Finite-size gap criteria for a 4-state chain with a matrix-product ground state

On an infinite chain with the states |0⟩, |1⟩, |2⟩, |3⟩, Ω has amplitudes ⋯A(s₁)A(s₂)⋯, where
A(0) = [[1,−1], [1,1]]
A(1) = [[0,1], [0,−1]]
A(2) = [[1,1], [−2,2]]
A(3) = [[1,0], [1,2]]
In H = Σhᵢ, each h projects 2 adjacent sites on the kernel of their density matrix in Ω. Bound the bulk gap Δ.

All bounds are rounded outwards (lower ones down, upper ones up). The percentage width comes from the printed bounds, as does the factor after “at least”, which is rounded down.

The entries of A(s₁)A(s₂) give the 2-site states that occur in Ω:
(1,1): 3|02⟩ + |10⟩ − 2|12⟩ + |13⟩ + 2|20⟩ − |22⟩ + 2|23⟩ + |30⟩ + |32⟩ + |33⟩
(1,2): −2|00⟩ + 2|01⟩ − |02⟩ − 2|03⟩ + |10⟩ − |11⟩ + 2|12⟩ + 2|13⟩ + 3|22⟩ + 2|23⟩ − |30⟩ + |31⟩ + |32⟩
(2,1): 2|00⟩ − |02⟩ + 2|03⟩ − |10⟩ + 2|12⟩ − |13⟩ − 6|22⟩ + 3|30⟩ − 3|32⟩ + 3|33⟩
(2,2): 3|02⟩ + 2|03⟩ − |10⟩ + |11⟩ − 2|12⟩ − 2|13⟩ + 4|20⟩ − 4|21⟩ + 2|22⟩ + 4|23⟩ + |30⟩ − |31⟩ + 5|32⟩ + 4|33⟩
They span 4 of 16 dimensions. Products of length 1 span all 2×2 matrices and 2 sites have exactly 4 zero-energy states. So on any longer stretch those differ only by their end indices, and Ω is the infinite chain's only one. The range of h is the orthogonal complement, spanned by these vectors:
|11⟩ + |31⟩
|01⟩ + |20⟩ − |23⟩
|10⟩ − |11⟩ − |13⟩
|00⟩ + |02⟩ + |12⟩ − |30⟩
|01⟩ + |02⟩ − |10⟩ − |20⟩
|11⟩ + |21⟩ − |30⟩ + |33⟩
|00⟩ + |01⟩ + |03⟩ + |10⟩ − |30⟩
|00⟩ + |01⟩ − |03⟩ + |11⟩ − |31⟩
|00⟩ − |10⟩ − |11⟩ + |23⟩ − |33⟩
|21⟩ − |23⟩ + |31⟩ + |32⟩ + |33⟩
|00⟩ − |01⟩ − |03⟩ − |30⟩ + |31⟩ + |33⟩
|00⟩ − |01⟩ + |03⟩ + |13⟩ + |21⟩ + 2|22⟩ + |30⟩ − |32⟩ + |33⟩

H² is H plus anticommutators, and only those of overlapping terms can be negative. Projectors obey {h₁,h₂} ≥ −c(h₁ + h₂), where c² is the largest eigenvalue x < 1 of h₁h₂. Its distinct blocks with such an x above 0:
On the 64 states connected to |000⟩ h₁ and h₂ have ranks 48 and 48; x = 0.345
So c ≤ 0.588: H² ≥ (1 − 2c)H has coefficient −0.176 and fails.

Finite-size criteria. Let εₘ be the least nonzero level of m consecutive terms. Here ε₄ ≥ 0.1649, so for weights wⱼ the translates of (Σwⱼhⱼ)² sum to at least ε₄(Σwⱼ)²H/4, by Cauchy–Schwarz. That sum counts the products of terms n apart with weight qₙ = Σwⱼwⱼ₊ₙ. Compared with q₁H², it lacks only products of commuting terms, which are ≥ 0, and h² = h bounds its excess.
Knabe's flat weights: w = (1, 1, 1, 1), q = (4, 3, 2, 1), so 3H² + H ≥ (4²/4)·0.1649H, which is empty unless ε₄ > 1/4.
Gosset and Mozgunov's j(m + 1 − j): w = (2, 3, 3, 2), q = (26, 21, 12, 4), so 21H² + 5H ≥ (10²/4)·0.1649H, which is empty unless ε₄ > 1/5.

The transfer map E(X) = ΣA(s)XA(s)ᵀ is [[3,0,0,3], [0,5,−3,0], [0,−3,5,0], [6,−1,−1,10]] on X₁₁,X₁₂,X₂₁,X₂₂. From (x − 1)(x − 2)(x − 8)(x − 12) = 0 its top eigenvalue is λ = 12, with left eigenvector L = [[20,−3], [−3,30]] and right R = diag(1, 3). The next in modulus is 8, so the correlation length is 2.47.

One site has density matrix [[212,−168,92,242], [−168,168,−129,−198], [92,−129,536,305], [242,−198,305,404]]/1320. A single mode Σₓe^(ikx)(Oₓ − ⟨O⟩)Ω is orthogonal to Ω, so Δ is at most its energy f/S, where f and S are the Fourier sums over all x of ⟨O₀†HOₓ⟩ and of the connected Cₓ = ⟨O₀†Oₓ⟩. Cₓ and S come from unrounded values. The 9 best distinct bounds from the |s⟩⟨t|, with k the best multiple of π/2 or π/3 for each O:
O | ⟨O⟩ | C₀, C₁, C₂ | f | k | S | Δ ≤
|0⟩⟨2| | 23/330 | 0.401, 0.0736, 0.0420 | 0.568 + 0.00655 cos k | 0 | 0.794 | 0.724
|1⟩⟨2| | −43/440 | 0.397, 0.0404, 0.0189 | 0.5498 − 0.05842 cos k | 0 | 0.5833 | 0.843
|1⟩⟨3| | −3/20 | 0.284, −17/13200, −23/19800 | 0.400 − 0.0929 cos k | 0 | 0.274 | 1.13
|2⟩⟨0| | 23/330 | 0.156, 0.0736, 0.0420 | 0.121 + 0.0224 cos k | 0 | 0.549 | 0.262
|2⟩⟨1| | −43/440 | 0.118, 0.0404, 0.0189 | 0.08643 + 0.007148 cos k | 0 | 0.3045 | 0.308
|2⟩⟨2| | 67/165 | 0.241, −433/9075, −0.00680 | 0.294 − 0.108 cos k | π/2 | 0.254 | 1.16
|2⟩⟨3| | 61/264 | 0.253, 0.0635, 0.0366 | 0.200 − 0.0303 cos k | 0 | 0.602 | 0.282
|3⟩⟨0| | 11/60 | 0.127, −7/4950, 0.00393 | 0.192 − 0.0339 cos k | 0 | 0.154 | 1.03
|3⟩⟨2| | 61/264 | 0.353, 0.0635, 0.0366 | 0.4632 − 0.02318 cos k | 0 | 0.7015 | 0.628
Optimizing a plane wave of one tensor B that replaces the A's on 1, 2, 3, 4 sites (12, 48, 192, 768 parameters, 4 s) gives Δ ≤ 0.04182, 0.04178, 0.04178, 0.04178 at k = 0.

The lower bounds from each length follow, but no length makes a finite-size criterion positive. A semidefinite program also finds a γ for which H² − γH splits into positive m-term pieces and positive distant products, so Δ ≥ γ.
m | largest matrix | εₘ ≥ | unknowns in the program | γ | seconds
2 | 64 | 0.4128 | 78 | 0.0384 | 0.07
3 | 256 | 0.2416 | 1830 | 0.04153 | 5
4 | 1024 | 0.1649 | – | not run | 1

So 0.04153 ≤ Δ ≤ 0.04178, a width of 0.60% of the upper bound. The level ε₄ exceeds Δ by a factor of at least 3.9.

Multiplying A(3) by t and rebuilding h gives these brackets, from γ on 3 terms and B on 3 sites:
t | correlation length | Δ
1/3 | 2.76 | 0.0135 to 0.0188
1/2 | 2.72 | 0.0220 to 0.0246
1 | 2.47 | 0.0415 to 0.0418
2 | 1.88 | 0.0518 to 0.0536
3 | 1.64 | 0.0403 to 0.0448
So t = 2 has a larger gap than t = 3, despite its longer correlation length.